# Aronszajn's intermediate Hamiltonians, which keep a few squares of a positive perturbation: 6 electrons in 5 orbitals of ethylene beside the allyl anion, 4.60 Å apart

Ethylene beside the allyl anion, stacked in parallel 4.60 Å apart (atoms 1 to 6 are the first one's). Bond lengths in Å: C1–C2 1.32; C8–C9 1.37. We keep 6 electrons in 5 localized RHF/6-31G orbitals, and freeze the other 34. Filled in the mean field: 1 = σ(C1–C2), 2 = π(C1–C2), 3 = π(C8–C9). Empty: 4 = π*(C1–C2), 5 = σ*(C1–C2). The exchange integrals (pq|pq) listed below are rounded up, to keep the repulsion positive.

H = Σ h_pq E_pq + ½ Σ (pq|rs) (E_pq E_rs − δ_qr E_ps), where E_pq = a†_p↑ a_q↑ + a†_p↓ a_q↓. It is defined by these rounded integrals, in units of 5 millihartree, with h_pq = h_qp and (pq|rs) = (qp|rs) = (rs|pq). Any others are zero.
h11 = −546, h22 = −381, h33 = −200, h44 = −333, h55 = −277, h12 = 4, h15 = −1, h24 = −2, h34 = 2, h45 = 1
(11|11) = 152, (11|22) = 103, (11|33) = 23, (11|44) = 104, (11|55) = 136, (22|22) = 90, (22|33) = 23, (22|44) = 93, (22|55) = 99, (33|33) = 92, (33|44) = 23, (33|55) = 23, (44|44) = 100, (44|55) = 105, (55|55) = 132
(12|12) = 13, (14|14) = 5, (15|15) = 29, (24|24) = 28, (25|25) = 6, (34|34) = 1, (45|45) = 9
(11|34) = −1, (22|34) = −1, (33|12) = −2, (33|24) = 1, (33|34) = 1, (33|45) = −1, (44|12) = −1, (44|34) = −1, (55|34) = −1
(12|45) = 9, (14|25) = 5, (15|24) = 22

Proved bounds are rounded outwards, and the gaps between them come from the printed numbers. Means, estimates and other approximate numbers below are rounded one at a time, so a list of them can miss its exact total in the last digit, and one that shows as zero may just be small.

Let E be the lowest energy of 6 electrons in a singlet. The plan is to write H = B + V, where B's spectrum is known and V is positive, and then to keep just enough of V. We use the whole space to decide what to keep. But the proof needs V's action on only a few states, so it also works when there are infinitely many, provided that B has only finitely many levels, and no continuum, below E. Write n1 = E_11, T12 = E_12 + E_21 and so on.

## A trial state

H is small enough to diagonalize numerically, so we use the ground state and its energy to choose a short trial state, allowing up to nine configurations and 30 determinants in all. For an upper bound, mix these configurations, where |↑↓2↑↓⟩ means a†_1↑ a†_2↓ a†_3↑ a†_3↓ a†_4↑ a†_5↓ acting on the vacuum, and so on:
φ1 = |22200⟩
φ2 = |20220⟩
φ3 = |↑↑2↓↓⟩ − 2|↑↓2↑↓⟩ + |↑↓2↓↑⟩ + |↓↑2↑↓⟩ − 2|↓↑2↓↑⟩ + |↓↓2↑↑⟩
φ4 = |02202⟩
φ5 = |00222⟩
φ6 = |20202⟩
φ7 = |02220⟩
The determinant |22200⟩ has the energy −2·546 − 2·381 − 2·200 + 152 + 90 + 92 + 4·103 + 4·23 + 4·23 − 2·13 = −1350. By the Slater–Condon rules, the lower triangle of ⟨φi|H + 1350|φj⟩ is
φ1: 0
φ2: 28, 124
φ3: 132, 78, 4278
φ4: 29, 0, 78, 516
φ5: 0, 29, 132, 28, 638
φ6: 6, 9, −54, 13, 5, 350
φ7: 5, 13, −54, 9, 6, 0, 302
Take ψ = 200 φ1 − 39 φ2 − 5 φ3 − 10 φ4 + 3 φ5 − 3 φ6 − 2 φ7. Then ⟨ψ|H + 1350|ψ⟩ = −442540 and ⟨ψ|ψ⟩ = 41943, so E ≤ −1350 − 442540/41943 ≤ −1360.55.

## Choosing the solvable part

Taking V to be the whole repulsion would leave a lowest energy of about −2520, which is far too low. So put only the repulsion of the density's fluctuation into V. That is ½ Σ (pq|rs) δE_pq δE_rs, with each δE measured from its mean in φ1, and an exact Cholesky factorization shows that it is a sum of squares. What it leaves of H is
−1264 − 89.5 n1 − 17.5 n2 + 29.5 n3 + 35.5 n4 + 151 n5 − T15 − T45
Squaring a_p ± a_q and its adjoint bounds each ±T_pq by n_p + n_q, by 4 − n_p − n_q, and so by 2. Use the first if φ1 has fewer than two electrons in p and q, the second if it has more, and otherwise 2. Putting those squares into V too leaves
B = −1266 − 89.5 n1 − 17.5 n2 + 29.5 n3 + 34.5 n4 + 150 n5

From here on, measure energies from −1350, so that the upper bound from ψ is −10.55. With the occupations written in a row, the lowest of B's 50 singlet levels are
−71 for 22200, −66 for 22110, −61 for 22020, −19 for 21210, −14 for 21120, 33 for 20220, 49.5 for 22101, 53 for 12210
Each square that we keep will have rank one, so adding it to B can lift only one level past a given energy. So a tight bound needs a square for each level of B below E. If no level lies between E and the energy of ψ, that is five squares.

## Keeping one square

Since V = H − B is positive, the Cauchy–Schwarz inequality gives V ≥ V|ψ⟩⟨ψ|V/⟨ψ|V|ψ⟩. More generally, for several states u,
V ≥ Σ V|u_j⟩ (S⁻¹)_jk ⟨u_k|V, with S_jk = ⟨u_j|V|u_k⟩,
because the difference is (1 − R)† V (1 − R), for R = Σ |u_j⟩ (S⁻¹)_jk ⟨u_k|V. Call B plus the right-hand side H′. It acts on each u just as H does, so it is best to start with a good trial state.
For the normalized ψ, V has a mean of about 53.2, and Vψ has a length of about 67.7, with 77% of its weight on 22200, 10% on 11211, 9.9% on 02202 and 1.5% on 00222, leaving out any smaller parts.

The lowest levels of H′ are now about −66.00, −61.00 and −19.00. In its lowest state, the part of V that has been left out has a mean of about 133.89.

## The second square

Let w be the lowest state of H′, normalized, and V′ the part of V that is left out. Adding a state χ to the u raises the energy of w by ⟨χ|V′|w⟩²/⟨χ|V′|χ⟩, but the lowest level can't rise past the present second one. For each new square, we evaluate that formula for every configuration of up to six determinants that the u don't already span. The leading candidates are those in the top three, either by that formula or by their weight in w. Here are the leading candidates out of 50 configurations, with computed values.

|22200⟩: weight 0.001 in w, raises its energy by 0.01, new lowest level −66.00
|22↑↓0⟩ − |22↓↑0⟩: weight 0.999 in w, raises its energy by 133.89, new lowest level −61.01
|22020⟩: weight 0.000 in w, raises its energy by 0.06, new lowest level −66.00
2|↑↑↓2↓⟩ − |↑↓↑2↓⟩ − |↑↓↓2↑⟩ − |↓↑↑2↓⟩ − |↓↑↓2↑⟩ + 2|↓↓↑2↑⟩: weight 0.000 in w, raises its energy by 2.50, new lowest level −64.45
|02↑↓2⟩ − |02↓↑2⟩: weight 0.000 in w, raises its energy by 4.97, new lowest level −62.38

Take χ1 = |22↑↓0⟩ − |22↓↑0⟩. For the normalized χ1, V has a mean of about 134.0, and Vχ1 has a length of about 140.2, with 91% of its weight on 22110, 4.3% on 02112 and 4.1% on 11121, leaving out any smaller parts.

The lowest levels of H′ are now about −61.01, −19.00 and −14.00. In its lowest state, the part of V that has been left out has a mean of about 340.37.

## The third square

|22200⟩: weight 0.000 in w, raises its energy by 0.01, new lowest level −61.01
|22020⟩: weight 0.999 in w, raises its energy by 340.37, new lowest level −19.00
|22002⟩: weight 0.000 in w, raises its energy by 0.20, new lowest level −60.93
|20220⟩: weight 0.000 in w, raises its energy by 0.00, new lowest level −61.01
|02022⟩: weight 0.000 in w, raises its energy by 2.25, new lowest level −59.75

Take χ2 = |22020⟩. For the normalized χ2, V has a mean of about 341.0, and Vχ2 has a length of about 342.4, with 99% of its weight on 22020, leaving out any smaller parts.

The lowest levels of H′ are now about −19.00, −14.00 and −10.62. In its lowest state, the part of V that has been left out has a mean of about 106.98.

## The fourth square

|22200⟩: weight 0.000 in w, raises its energy by 0.00, new lowest level −19.00
|2↑2↓0⟩ − |2↓2↑0⟩: weight 1.000 in w, raises its energy by 106.98, new lowest level −14.01
|20220⟩: weight 0.000 in w, raises its energy by 0.00, new lowest level −19.00
|↑220↓⟩ − |↓220↑⟩: weight 0.000 in w, raises its energy by 10.89, new lowest level −14.00
|↑022↓⟩ − |↓022↑⟩: weight 0.000 in w, raises its energy by 11.56, new lowest level −14.00

Take χ3 = |2↑2↓0⟩ − |2↓2↑0⟩, which raises the energy of w the most, since we choose by that while the second level is below the upper bound. For the normalized χ3, V has a mean of about 107.0, and Vχ3 has a length of about 122.6, with 76% of its weight on 21210, 10% on 10221, 8.1% on 12201 and 5.6% on 01212, leaving out any smaller parts.

The lowest levels of H′ are now about −14.01, −10.62 and 35.81. In its lowest state, the part of V that has been left out has a mean of about 147.94.

## The fifth square

|22200⟩: weight 0.000 in w, raises its energy by 0.00, new lowest level −14.01
|2↑↓20⟩ − |2↓↑20⟩: weight 1.000 in w, raises its energy by 147.94, new lowest level −10.62
|20220⟩: weight 0.000 in w, raises its energy by 0.00, new lowest level −14.01
2|↑2↑↓↓⟩ − |↑2↓↑↓⟩ − |↑2↓↓↑⟩ − |↓2↑↑↓⟩ − |↓2↑↓↑⟩ + 2|↓2↓↑↑⟩: weight 0.000 in w, raises its energy by 4.54, new lowest level −11.60
|0↑↓22⟩ − |0↓↑22⟩: weight 0.000 in w, raises its energy by 4.62, new lowest level −10.72

Take χ4 = |2↑↓20⟩ − |2↓↑20⟩. For the normalized χ4, V has a mean of about 148.0, and Vχ4 has a length of about 153.5, with 93% of its weight on 21120, 3.6% on 01122 and 3.1% on 12111, leaving out any smaller parts.

The lowest levels of H′ are now about −10.62, 35.81 and 49.50. In its lowest state, the part of V that has been left out has a mean of about 0.02.
The lowest level is now within about 12% of the upper bound, which is our rule for stopping.

## Proving the bound

Completing squares in two different orders shows that the number of levels of H′ below L is the number of levels of B below L, less the number of negative eigenvalues of the Weinstein–Aronszajn matrix
W_jk = S_jk + ⟨u_j|V (B − L)⁻¹ V|u_k⟩.
Take L = −10.63, which has five levels of B below it. With the states as written, and not normalized, the lower triangle of W is about
ψ: −3780
χ1: 998, −371
χ2: −1377, 49.2, −1965
χ3: −450, −0.593, 0, −2494
χ4: 3.77, −90.0, 0.108, −111, −12691
Gaussian elimination in exact arithmetic, on the unrounded matrix, gives pivots of about −3780, −107, −543, −1822 and −12465, of which five are negative. So H′ has no level below L, and E ≥ −1350 − 10.63 = −1360.63.

## Result

So −1360.63 ≤ E ≤ −1360.55 is proved for this Hamiltonian. The window is 0.08 wide (about 0.40 millihartree), against the 10.55 by which the upper bound lies below the mean-field determinant. Diagonalizing in floating point gives E ≈ −1360.61, which isn't part of the proof.

# The same method for 6 electrons in 5 orbitals of ethylene beside the allyl anion, 2.90 Å apart

Ethylene beside the allyl anion, stacked in parallel 2.90 Å apart (atoms 1 to 6 are the first one's). Bond lengths in Å: C1–C2 1.32; C8–C9 1.37. We keep 6 electrons in 5 localized RHF/6-31G orbitals, and freeze the other 34. Filled in the mean field: 1 = σ(C1–C2), 2 = π(C1–C2), 3 = πx(C8–C9). Empty: 4 = π*(C1–C2), 5 = σ*(C1–C2). The exchange integrals (pq|pq) listed below are rounded up, to keep the repulsion positive.

H = Σ h_pq E_pq + ½ Σ (pq|rs) (E_pq E_rs − δ_qr E_ps), where E_pq = a†_p↑ a_q↑ + a†_p↓ a_q↓. It is defined by these rounded integrals, in millihartree, with h_pq = h_qp and (pq|rs) = (qp|rs) = (rs|pq). Any others are zero.
h11 = −2796, h22 = −1980, h33 = −1265, h44 = −1697, h55 = −1452, h12 = 41, h14 = 4, h15 = −14, h23 = 32, h24 = −29, h25 = 3, h34 = 92, h35 = −2, h45 = 18
(11|11) = 761, (11|22) = 516, (11|33) = 181, (11|44) = 508, (11|55) = 679, (22|22) = 454, (22|33) = 183, (22|44) = 456, (22|55) = 497, (33|33) = 450, (33|44) = 192, (33|55) = 179, (44|44) = 479, (44|55) = 511, (55|55) = 658
(12|12) = 65, (13|13) = 1, (14|14) = 24, (15|15) = 143, (23|23) = 4, (24|24) = 137, (25|25) = 28, (34|34) = 13, (35|35) = 1, (45|45) = 41
(11|12) = −5, (11|13) = −5, (11|23) = 2, (11|34) = −41, (11|35) = −1, (11|45) = −2, (22|12) = −2, (22|13) = −1, (22|34) = −36, (22|45) = −1, (33|12) = −18, (33|14) = −2, (33|15) = 7, (33|23) = −3, (33|24) = 14, (33|25) = −1, (33|34) = 40, (33|35) = 3, (33|45) = −9, (44|12) = −5, (44|13) = −2, (44|23) = 1, (44|34) = −36, (44|45) = −3, (55|12) = −4, (55|13) = −4, (55|23) = 2, (55|34) = −41, (55|45) = −1
(12|13) = 1, (12|23) = 2, (12|34) = −1, (12|35) = −5, (12|45) = 46, (13|14) = −2, (13|25) = −3, (13|45) = 1, (14|15) = −1, (14|24) = −1, (14|25) = 25, (14|35) = 1, (15|23) = −13, (15|24) = 106, (15|25) = −1, (15|34) = 3, (15|35) = −2, (23|24) = −18, (23|45) = 1, (24|25) = −1, (24|34) = 4, (24|35) = −1, (25|35) = 1, (34|45) = −1, (35|45) = −4

Let E be the lowest energy of 6 electrons in a singlet.

## A trial state

H is small enough to diagonalize numerically, so we use the ground state and its energy to choose a short trial state, allowing up to nine configurations and 30 determinants in all. For an upper bound, mix these configurations, where |2↑↓20⟩ means a†_1↑ a†_1↓ a†_2↑ a†_3↓ a†_4↑ a†_4↓ acting on the vacuum, and so on:
φ1 = |22200⟩
φ2 = |20220⟩
φ3 = |↑↑2↓↓⟩ − 2|↑↓2↑↓⟩ + |↑↓2↓↑⟩ + |↓↑2↑↓⟩ − 2|↓↑2↓↑⟩ + |↓↓2↑↑⟩
φ4 = |02202⟩
φ5 = |00222⟩
φ6 = |20202⟩
φ7 = |2↑↓20⟩ − |2↓↑20⟩
φ8 = |02220⟩
φ9 = |22↑↓0⟩ − |22↓↑0⟩
The determinant |22200⟩ has the energy −2·2796 − 2·1980 − 2·1265 + 761 + 454 + 450 + 4·516 + 4·181 + 4·183 − 2·65 − 2·1 − 2·4 = −7037. By the Slater–Condon rules, the lower triangle of ⟨φi|H + 7037|φj⟩ is
φ1: 0
φ2: 137, 659
φ3: 636, 360, 21492
φ4: 143, 0, 360, 2575
φ5: 0, 143, 636, 137, 3214
φ6: 28, 41, −276, 65, 24, 1746
φ7: −8, 60, −12, 0, 0, 0, 1382
φ8: 24, 65, −276, 41, 28, 0, −2, 1552
φ9: −4, 36, 78, 0, 0, 0, 30, 4, 734
Take ψ = 200 φ1 − 37 φ2 − 5 φ3 − 10 φ4 + 3 φ5 − 3 φ6 + 2 φ7 − 2 φ8 + 3 φ9. Then ⟨ψ|H + 7037|ψ⟩ = −2074443 and ⟨ψ|ψ⟩ = 41817, so E ≤ −7037 − 2074443/41817 ≤ −7086.6.

## Choosing the solvable part

Taking V to be the whole repulsion would leave a lowest energy of about −12988, which is far too low. So put only the repulsion of the density's fluctuation into V. That is ½ Σ (pq|rs) δE_pq δE_rs, with each δE measured from its mean in φ1, and an exact Cholesky factorization shows that it is a sum of squares. What it leaves of H is
−6850 − 377 n1 − 18 n2 + 128.5 n3 + 268 n4 + 822.5 n5 − 4.5 T12 − 9.5 T13 + 28.5 T23 − T24 + T25 + 28 T34 + T35 − 3 T45
Squaring a_p ± a_q and its adjoint bounds each ±T_pq by n_p + n_q, by 4 − n_p − n_q, and so by 2. Use the first if φ1 has fewer than two electrons in p and q, the second if it has more, and otherwise 2. Putting those squares into V too leaves
B = −7082 − 363 n1 + 15 n2 + 166.5 n3 + 265 n4 + 819.5 n5

From here on, measure energies from −7037, so that the upper bound from ψ is −49.6. With the occupations written in a row, the lowest of B's 50 singlet levels are
−408 for 22200, −309.5 for 22110, −211 for 22020, −158 for 21210, −59.5 for 21120, 92 for 20220, 220 for 12210, 245 for 22101
Each square that we keep will have rank one, so adding it to B can lift only one level past a given energy. So a tight bound needs a square for each level of B below E. If no level lies between E and the energy of ψ, that is five squares.

## Keeping one square

For the normalized ψ, V has a mean of about 325, and Vψ has a length of about 381, with 85% of its weight on 22200, 7.1% on 02202 and 6.3% on 11211, leaving out any smaller parts.

The lowest levels of H′ are now about −309.5, −211.4 and −158.0. In its lowest state, the part of V that has been left out has a mean of about 676.4.

## The second square

Here are the leading candidates out of 50 configurations, with computed values.

|22200⟩: weight 0.000 in w, raises its energy by 3.0, new lowest level −308.3
|22↑↓0⟩ − |22↓↑0⟩: weight 1.000 in w, raises its energy by 676.4, new lowest level −214.4
|22020⟩: weight 0.000 in w, raises its energy by 8.2, new lowest level −309.0
2|↑↑↓2↓⟩ − |↑↓↑2↓⟩ − |↑↓↓2↑⟩ − |↓↑↑2↓⟩ − |↓↑↓2↑⟩ + 2|↓↓↑2↑⟩: weight 0.000 in w, raises its energy by 11.2, new lowest level −302.8
|02↑↓2⟩ − |02↓↑2⟩: weight 0.000 in w, raises its energy by 23.2, new lowest level −292.9

Take χ1 = |22↑↓0⟩ − |22↓↑0⟩. For the normalized χ1, V has a mean of about 677, and Vχ1 has a length of about 715, with 89% of its weight on 22110, 4.0% on 02112, 3.6% on 11121 and 2.4% on 22020, leaving out any smaller parts.

The lowest levels of H′ are now about −214.4, −158.3 and −60.1. In its lowest state, the part of V that has been left out has a mean of about 1387.8.

## The third square

|22200⟩: weight 0.004 in w, raises its energy by 0.0, new lowest level −214.4
|22020⟩: weight 0.960 in w, raises its energy by 1387.7, new lowest level −158.3
|2↑2↓0⟩ − |2↓2↑0⟩: weight 0.000 in w, raises its energy by 0.0, new lowest level −214.4
|2↑↓20⟩ − |2↓↑20⟩: weight 0.000 in w, raises its energy by 2.8, new lowest level −213.9
|02022⟩: weight 0.000 in w, raises its energy by 11.9, new lowest level −207.4

Take χ2 = |22020⟩. For the normalized χ2, V has a mean of about 1464, and Vχ2 has a length of about 1477, with 98% of its weight on 22020, leaving out any smaller parts.

The lowest levels of H′ are now about −158.3, −60.7 and −49.1. In its lowest state, the part of V that has been left out has a mean of about 611.4.

## The fourth square

|22200⟩: weight 0.000 in w, raises its energy by 0.0, new lowest level −158.3
|2↑2↓0⟩ − |2↓2↑0⟩: weight 0.997 in w, raises its energy by 611.4, new lowest level −60.8
|20220⟩: weight 0.000 in w, raises its energy by 0.0, new lowest level −158.3
|↑220↓⟩ − |↓220↑⟩: weight 0.000 in w, raises its energy by 44.0, new lowest level −132.9
|↑022↓⟩ − |↓022↑⟩: weight 0.000 in w, raises its energy by 45.1, new lowest level −130.2

Take χ3 = |2↑2↓0⟩ − |2↓2↑0⟩. For the normalized χ3, V has a mean of about 614, and Vχ3 has a length of about 679, with 82% of its weight on 21210, 7.6% on 10221, 6.0% on 12201 and 4.4% on 01212, leaving out any smaller parts.

The lowest levels of H′ are now about −60.8, −49.1 and 96.5. In its lowest state, the part of V that has been left out has a mean of about 696.1.

## The fifth square

|22200⟩: weight 0.058 in w, raises its energy by 0.1, new lowest level −60.7
|2↑↓20⟩ − |2↓↑20⟩: weight 0.936 in w, raises its energy by 696.1, new lowest level −49.9
|20220⟩: weight 0.001 in w, raises its energy by 3.6, new lowest level −60.0
2|↑2↑↓↓⟩ − |↑2↓↑↓⟩ − |↑2↓↓↑⟩ − |↓2↑↑↓⟩ − |↓2↑↓↑⟩ + 2|↓2↓↑↑⟩: weight 0.000 in w, raises its energy by 19.3, new lowest level −52.3
|0↑↓22⟩ − |0↓↑22⟩: weight 0.000 in w, raises its energy by 20.1, new lowest level −51.3

Take χ4 = |2↑↓20⟩ − |2↓↑20⟩. For the normalized χ4, V has a mean of about 751, and Vχ4 has a length of about 780, with 93% of its weight on 21120, 3.4% on 01122 and 2.8% on 12111, leaving out any smaller parts.

The lowest levels of H′ are now about −49.9, 96.1 and 218.9. In its lowest state, the part of V that has been left out has a mean of about 0.2.
The lowest level is now within about 12% of the upper bound, which is our rule for stopping.

## Proving the bound

Take L = −50, which has five levels of B below it. With the states as written, and not normalized, the lower triangle of W is about
ψ: −62526
χ1: 2918, −2321
χ2: −16792, 1569, −12111
χ3: 1925, 417, 96.4, −5673
χ4: 54369, −2342, −5737, 2671, −117026
Gaussian elimination in exact arithmetic, on the unrounded matrix, gives pivots of about −62526, −2185, −7319, −5489 and −8961, of which five are negative. So H′ has no level below L, and E ≥ −7037 − 50 = −7087.

## Result

So −7087.0 ≤ E ≤ −7086.6 is proved for this Hamiltonian. The window is 0.4 millihartree wide, against the 49.6 by which the upper bound lies below the mean-field determinant. Diagonalizing in floating point gives E ≈ −7086.8, which isn't part of the proof.

# The same method for 6 electrons in 5 orbitals of ethylene beside the allyl anion, 2.40 Å apart

Ethylene beside the allyl anion, stacked in parallel 2.40 Å apart (atoms 1 to 6 are the first one's). Bond lengths in Å: C1–C2 1.32; C8–C9 1.37. We keep 6 electrons in 5 localized RHF/6-31G orbitals, and freeze the other 34. Filled in the mean field: 1 = σ(C1–C2), 2 = π(C1–C2), 3 = π(C8–C9). Empty: 4 = π*(C1–C2), 5 = σ*(C1–C2). The exchange integrals (pq|pq) listed below are rounded up, to keep the repulsion positive.

H = Σ h_pq E_pq + ½ Σ (pq|rs) (E_pq E_rs − δ_qr E_ps), where E_pq = a†_p↑ a_q↑ + a†_p↓ a_q↓. It is defined by these rounded integrals, in millihartree, with h_pq = h_qp and (pq|rs) = (qp|rs) = (rs|pq). Any others are zero.
h11 = −2838, h22 = −2020, h33 = −1399, h44 = −1682, h55 = −1493, h12 = 48, h13 = −12, h14 = 8, h15 = −21, h23 = 74, h24 = −40, h25 = 6, h34 = 134, h35 = −12, h45 = 29
(11|11) = 760, (11|22) = 519, (11|33) = 217, (11|44) = 494, (11|55) = 679, (22|22) = 459, (22|33) = 215, (22|44) = 446, (22|55) = 500, (33|33) = 445, (33|44) = 235, (33|55) = 213, (44|44) = 457, (44|55) = 498, (55|55) = 659
(12|12) = 66, (13|13) = 2, (14|14) = 24, (15|15) = 143, (23|23) = 9, (24|24) = 130, (25|25) = 28, (34|34) = 26, (35|35) = 2, (45|45) = 39
(11|12) = −5, (11|13) = −6, (11|23) = −1, (11|34) = −58, (11|35) = 4, (11|45) = 1, (22|12) = 1, (22|13) = −1, (22|23) = −2, (22|34) = −51, (22|35) = 2, (22|45) = 3, (33|12) = −22, (33|13) = 1, (33|14) = −4, (33|15) = 11, (33|23) = −9, (33|24) = 20, (33|25) = −3, (33|34) = 52, (33|35) = 2, (33|45) = −12, (44|12) = −5, (44|13) = −2, (44|23) = −1, (44|34) = −46, (44|35) = 3, (55|12) = −4, (55|13) = −6, (55|34) = −59, (55|35) = 3, (55|45) = 2
(12|13) = 1, (12|23) = 4, (12|34) = −2, (12|35) = −8, (12|45) = 46, (13|14) = −4, (13|15) = 1, (13|23) = −1, (13|24) = 1, (13|25) = −4, (14|15) = −1, (14|23) = 1, (14|24) = −1, (14|25) = 25, (14|35) = 1, (15|23) = −21, (15|24) = 104, (15|25) = −2, (15|34) = 4, (15|35) = −3, (23|24) = −28, (23|25) = 1, (23|34) = −1, (23|45) = 2, (24|25) = −1, (24|34) = 6, (24|35) = −2, (25|35) = 1, (34|35) = −1, (34|45) = −1, (35|45) = −7

Let E be the lowest energy of 6 electrons in a singlet.

## A trial state

H is small enough to diagonalize numerically, so we use the ground state and its energy to choose a short trial state, allowing up to nine configurations and 30 determinants in all. For an upper bound, mix these configurations, where |2↑↓20⟩ means a†_1↑ a†_1↓ a†_2↑ a†_3↓ a†_4↑ a†_4↓ acting on the vacuum, and so on:
φ1 = |22200⟩
φ2 = |20220⟩
φ3 = |↑↑2↓↓⟩ − 2|↑↓2↑↓⟩ + |↑↓2↓↑⟩ + |↓↑2↑↓⟩ − 2|↓↑2↓↑⟩ + |↓↓2↑↑⟩
φ4 = |02202⟩
φ5 = |00222⟩
φ6 = |2↑↓20⟩ − |2↓↑20⟩
φ7 = |22020⟩
φ8 = |20202⟩
φ9 = |02220⟩
The determinant |22200⟩ has the energy −2·2838 − 2·2020 − 2·1399 + 760 + 459 + 445 + 4·519 + 4·217 + 4·215 − 2·66 − 2·2 − 2·9 = −7200. By the Slater–Condon rules, the lower triangle of ⟨φi|H + 7200|φj⟩ is
φ1: 0
φ2: 130, 704
φ3: 624, 348, 21696
φ4: 143, 0, 348, 2573
φ5: 0, 143, 624, 130, 3263
φ6: −12, 108, −24, 0, 0, 1440
φ7: 26, 9, 0, 0, 0, 122, 1192
φ8: 28, 39, −276, 66, 24, 0, 0, 1746
φ9: 24, 66, −276, 39, 28, −2, 2, 0, 1613
Take ψ = 200 φ1 − 33 φ2 − 5 φ3 − 10 φ4 + 3 φ5 + 4 φ6 − 4 φ7 − 3 φ8 − 2 φ9. Then ⟨ψ|H + 7200|ψ⟩ = −1916423 and ⟨ψ|ψ⟩ = 41559, so E ≤ −7200 − 1916423/41559 ≤ −7246.1.

## Choosing the solvable part

Taking V to be the whole repulsion would leave a lowest energy of about −13204, which is far too low. So put only the repulsion of the density's fluctuation into V. That is ½ Σ (pq|rs) δE_pq δE_rs, with each δE measured from its mean in φ1, and an exact Cholesky factorization shows that it is a sum of squares. What it leaves of H is
−7132 − 343.5 n1 + 20 n2 + 113 n3 + 330 n4 + 855.5 n5 − 22 T13 + T15 + 51.5 T23 + 0.5 T24 + 36.5 T34 + T35 + 13.5 T45
Squaring a_p ± a_q and its adjoint bounds each ±T_pq by n_p + n_q, by 4 − n_p − n_q, and so by 2. Use the first if φ1 has fewer than two electrons in p and q, the second if it has more, and otherwise 2. Putting those squares into V too leaves
B = −7504 − 321.5 n1 + 71.5 n2 + 186.5 n3 + 316.5 n4 + 842 n5

From here on, measure energies from −7200, so that the upper bound from ψ is −46.1. With the occupations written in a row, the lowest of B's 50 singlet levels are
−431 for 22200, −301 for 22110, −186 for 21210, −171 for 22020, −56 for 21120, 59 for 20220, 207 for 12210, 224.5 for 22101
Each square that we keep will have rank one, so adding it to B can lift only one level past a given energy. So a tight bound needs a square for each level of B below E. If no level lies between E and the energy of ψ, that is five squares.

## Keeping one square

For the normalized ψ, V has a mean of about 355, and Vψ has a length of about 404, with 88% of its weight on 22200, 6.0% on 02202 and 5.0% on 11211, leaving out any smaller parts.

The lowest levels of H′ are now about −301.0, −186.0 and −171.0. In its lowest state, the part of V that has been left out has a mean of about 706.8.

## The second square

Here are the leading candidates out of 50 configurations, with computed values.

|22200⟩: weight 0.000 in w, raises its energy by 1.4, new lowest level −300.5
|22↑↓0⟩ − |22↓↑0⟩: weight 1.000 in w, raises its energy by 706.8, new lowest level −186.9
|22020⟩: weight 0.000 in w, raises its energy by 14.0, new lowest level −299.8
|↑↓2↑↓⟩ − |↑↓2↓↑⟩ − |↓↑2↑↓⟩ + |↓↑2↓↑⟩: weight 0.000 in w, raises its energy by 0.6, new lowest level −300.6
|02↑↓2⟩ − |02↓↑2⟩: weight 0.000 in w, raises its energy by 21.4, new lowest level −286.2

Take χ1 = |22↑↓0⟩ − |22↓↑0⟩. For the normalized χ1, V has a mean of about 707, and Vχ1 has a length of about 751, with 89% of its weight on 22110, 3.6% on 02112, 3.4% on 22020 and 3.1% on 11121, leaving out any smaller parts.

The lowest levels of H′ are now about −186.9, −176.5 and −56.2. In its lowest state, the part of V that has been left out has a mean of about 659.9.

## The third square

|22200⟩: weight 0.000 in w, raises its energy by 1.2, new lowest level −186.7
|22020⟩: weight 0.027 in w, raises its energy by 33.9, new lowest level −186.6
|2↑2↓0⟩ − |2↓2↑0⟩: weight 0.959 in w, raises its energy by 623.5, new lowest level −176.9
|↑220↓⟩ − |↓220↑⟩: weight 0.000 in w, raises its energy by 38.0, new lowest level −177.1
|↑022↓⟩ − |↓022↑⟩: weight 0.000 in w, raises its energy by 36.9, new lowest level −177.1

Take χ2 = |2↑2↓0⟩ − |2↓2↑0⟩. For the normalized χ2, V has a mean of about 656, and Vχ2 has a length of about 717, with 84% of its weight on 21210, 6.5% on 10221, 5.1% on 12201 and 4.0% on 01212, leaving out any smaller parts.

The lowest levels of H′ are now about −176.9, −56.6 and −46.6. In its lowest state, the part of V that has been left out has a mean of about 1260.1.

## The fourth square

|22200⟩: weight 0.000 in w, raises its energy by 24.2, new lowest level −169.6
|22020⟩: weight 0.944 in w, raises its energy by 1260.1, new lowest level −57.4
|20220⟩: weight 0.000 in w, raises its energy by 0.2, new lowest level −176.9
|02022⟩: weight 0.000 in w, raises its energy by 12.0, new lowest level −169.9

Take χ3 = |22020⟩. For the normalized χ3, V has a mean of about 1363, and Vχ3 has a length of about 1384, with 97% of its weight on 22020, leaving out any smaller parts.

The lowest levels of H′ are now about −57.4, −46.6 and 60.0. In its lowest state, the part of V that has been left out has a mean of about 758.5.

## The fifth square

|22200⟩: weight 0.000 in w, raises its energy by 2.9, new lowest level −56.9
|2↑↓20⟩ − |2↓↑20⟩: weight 0.987 in w, raises its energy by 758.5, new lowest level −46.7
|20220⟩: weight 0.000 in w, raises its energy by 9.7, new lowest level −56.0
2|↑2↑↓↓⟩ − |↑2↓↑↓⟩ − |↑2↓↓↑⟩ − |↓2↑↑↓⟩ − |↓2↑↓↑⟩ + 2|↓2↓↑↑⟩: weight 0.000 in w, raises its energy by 18.5, new lowest level −48.2
|0↑↓22⟩ − |0↓↑22⟩: weight 0.000 in w, raises its energy by 19.9, new lowest level −46.8

Take χ4 = |2↑↓20⟩ − |2↓↑20⟩. For the normalized χ4, V has a mean of about 776, and Vχ4 has a length of about 813, with 91% of its weight on 21120, 3.1% on 01122 and 2.5% on 12111, leaving out any smaller parts.

The lowest levels of H′ are now about −46.7, 59.2 and 203.2. In its lowest state, the part of V that has been left out has a mean of about 0.5.
The lowest level is now within about 12% of the upper bound, which is our rule for stopping.

## Proving the bound

Take L = −46.7, which has five levels of B below it. With the states as written, and not normalized, the lower triangle of W is about
ψ: −12398
χ1: 5235, −2834
χ2: −1073, 745, −4977
χ3: −4241, 2273, 368, −14434
χ4: 16050, −2835, 5744, −11367, −127905
Gaussian elimination in exact arithmetic, on the unrounded matrix, gives pivots of about −12398, −624, −4747, −12416 and −61436, of which five are negative. So H′ has no level below L, and E ≥ −7200 − 46.7 = −7246.7.

## Result

So −7246.7 ≤ E ≤ −7246.1 is proved for this Hamiltonian. The window is 0.6 millihartree wide, against the 46.1 by which the upper bound lies below the mean-field determinant. Diagonalizing in floating point gives E ≈ −7246.4, which isn't part of the proof.